Making a bootstrap see the offset charge of a Cooper-pair box with Josephson energy −3 cos φ + 0.25 cos 2φ + 2 sin 3φ

An island has H = 4(n − g)² + V in units of e²/2C, with V = −3 cos φ + 0.25 cos 2φ + 2 sin 3φ and offset charge g = 0.2. The phase has period 2π, and n = −i d/dφ counts Cooper pairs, with no cut-off. Bound the ground energy E₀.

Bounds, including those on ε and the shift, are rounded outwards (lower ones down, upper ones up). Gaps and percentages come from the printed numbers.

The charging energy is 4n² − 1.6n + 0.16. With u = exp(iφ), n − g has the same commutators as n, so squares alone can't prove more than the ground energy at g = 0. But charges are integers, which makes P = n(n − 1) nonnegative.

The bound that ignores the offset is min ε, where ε is the local energy of any exp F at g = 0. Take
  F = 0.54 cos φ − 0.04 cos 2φ − 0.05 sin 3φ
  ∂F = −0.54 sin φ + 0.08 sin 2φ − 0.15 cos 3φ
  ε = −0.641 − 0.6672 cos φ − 0.048 sin φ + 0.1932 cos 2φ + 0.324 sin 2φ − 0.1728 cos 3φ + 0.2 sin 3φ + 0.0128 cos 4φ − 0.324 sin 4φ + 0.048 sin 5φ − 0.045 cos 6φ
A sum of squares proves ε ≥ −1.45, so E₀ ≥ −1.45.

Level L imposes ⟨O†O⟩ ≥ 0 on products of up to L of V's exponentials, or up to L − 1 and one charge, and ⟨O†PO⟩ ≥ 0 on products of up to L − 1. The duals are checked exactly. The gap is the distance to the best upper bound, relative to the shift E₀(g) − E₀(0) ≈ 0.0648.

L | free moments | lower bound without P | with P | gap | seconds
1 | 20 | −1.127 | −1.127 | 3.4 | 0.03
2 | 56 | −0.96859 | −0.90511 | 0.026 | 0.3
3 | 92 | −0.9682887 | −0.9034436 | 4.6×10⁻⁵ | 2
4 | 128 | −0.968287961 | −0.903440622 | 7.7×10⁻⁸ | 5

A trial state with |n| ≤ 30 gives E₀ ≤ −0.903440617. At g = 0, the last bound without P and a similar trial state put E₀(0) in [−0.968287961, −0.968287959], so the shift lies in [0.064847337, 0.064847344]. At level 2 the heaviest term with P is about 1.1 O†PO, with O ≈ 1 + 0.2i − 0.1u + 0.1iu − 0.2u⁻¹ − 0.1iu², rounded to tenths and without any smaller terms.

kept at level 2 (selected cases) | lower bound | part of the full gain
no P | −0.96859 | 0%
only ⟨P⟩ ≥ 0 | −0.96859 | 0%
everything | −0.90511 | 100%

The last optimum without P has ⟨n⟩ = g and ⟨n(n − 1)⟩ = 0.016, so ⟨P⟩ ≥ 0 by itself doesn't exclude it.

As the offset varies:

g | E₀, from level 2 and a trial state
0.1 | [−0.95191, −0.95095]
0.3 | [−0.8423, −0.8397]
0.4 | [−0.7850, −0.7832]
0.5 | [−0.76120, −0.76023]